Three bosons on a ring with a well

Three bosons (ħ = m = 1) move in the continuum on a ring of circumference 4, with −2 ≤ x ≤ 2, in the potential v(x) = −0.2χ[−0.5, 0.5], where χ is 1 on its interval and 0 elsewhere. They have the softened dipolar repulsion w(r) = 1/(r² + 0.5625)^(3/2) along the chord r = (4/π)|sin(πΔx/4)|. E is the lowest level without flux. What does a flux Φ of half a quantum do?

Bounds, including those on w and one-particle levels, are rounded outwards (lower ones down, upper ones up). Gaps come from the printed numbers.

The lowest one-particle levels are:
Φ | orbital | free wavenumber | energy to first order in v | certified at least
0 | 1 | 0 | 0 − 0.050 | −0.054
0 | 2, 3 | ±(1/2)π | 1.234 − 0.050 ± 0.032 | 1.154, 1.215
0 | 4, 5 | ±π | 4.935 − 0.050 ± 0 | 4.884, 4.885
½ | 1, 2 | ±(1/4)π | 0.308 − 0.050 ± 0.045 | 0.210, 0.303
Dropping w gives E ≥ −3 × 0.054 = −0.162, and w ≥ w(4/π) ≥ 0.309 for each of three pairs raises that to 0.765.

A preliminary trial state gives E ≤ 2.32. Bazley's inequality w ≥ P[P(w + c)⁻¹P]⁻¹P − c holds for any projection P and shift c > 0. If P keeps the orbital products with energy under the cutoff 2.32 + 3c, all others stay at or above 2.32, and a finite matrix gives the bound. Projected singly, the pairs in the orbitals (1,1,1), even or odd under exchange, would trade means for harmonic means:
pair | number | ⟨w⟩ | 1/⟨1/(w + 1)⟩ − 1
(1,1) even | 3 | 0.936 | 0.747
First order is about −0.162 + 3 × 0.936 ≈ 2.646. The cutoff 5.32 keeps twelve states and gives 2.267. The best trial state's main configurations in the first eight orbitals have these uncertified weights.
orbitals | energy | in that matrix's lowest state | in the best trial state
(1,1,1) | −3 × 0.054 = −0.162 | 0.9215 | 0.9154
(1,2,2) | −0.054 + 2 × 1.154 = 2.254 | 0.0387 | 0.0398
(1,3,3) | −0.054 + 2 × 1.215 = 2.376 | 0.0354 | 0.0368
(1,1,2) | −2 × 0.054 + 1.154 = 1.046 | 0.0043 | 0.0049
(2,3,4) | 1.154 + 1.215 + 4.884 = 7.253 | left out | 0.0011
(2,2,5) | 2 × 1.154 + 4.885 = 7.193 | left out | 0.0006
(3,3,5) | 2 × 1.215 + 4.885 = 7.315 | left out | 0.0005
all others | – | 0.0001 | 0.0009

Rayleigh–Ritz gives upper bounds, and gaps are relative to w's effect, 2.47.
c | cutoff | states | lower | upper | gap | time
1 | 5.32 | 12 | 2.267 | 2.337 | 2.8% | 20 ms
3 | 11.32 | 33 | 2.3096 | 2.3130 | 0.14% | 20 ms
7 | 23.32 | 84 | 2.31206 | 2.31226 | 0.0081% | 30 ms
15 | 47.32 | 217 | 2.312199 | 2.312212 | 0.00053% | 40 ms
So 2.312199 ≤ E ≤ 2.312212. The trial state has ⟨Σw⟩ ≈ 2.25 and largest natural occupations 2.836, 0.084, 0.076, 0.002.

The same method encloses the other state.
state | bound without w | main orbitals and weight | lower | upper | minus E
lowest level at Φ = ½ | 0.630 | (1,1,2), 76% | 3.234036 | 3.234050 | [0.921824, 0.921851]
The flux raises the ground state by between 0.921824 and 0.921851.

Other repulsions give:
w | ground state at Φ = 0 | at Φ = ½ | shift
0.1/(r² + 0.5625)^(3/2) | [0.11438, 0.11440] | [0.97130, 0.97132] | [0.85690, 0.85694]
0.25/(r² + 0.5625)^(3/2) | [0.51242, 0.51243] | [1.41608, 1.41609] | [0.90365, 0.90367]
0.5/(r² + 0.5625)^(3/2) | [1.14173, 1.14174] | [2.05768, 2.05769] | [0.91594, 0.91596]
1.5/(r² + 0.5625)^(3/2) | [3.40589, 3.40590] | [4.32749, 4.32751] | [0.92159, 0.92162]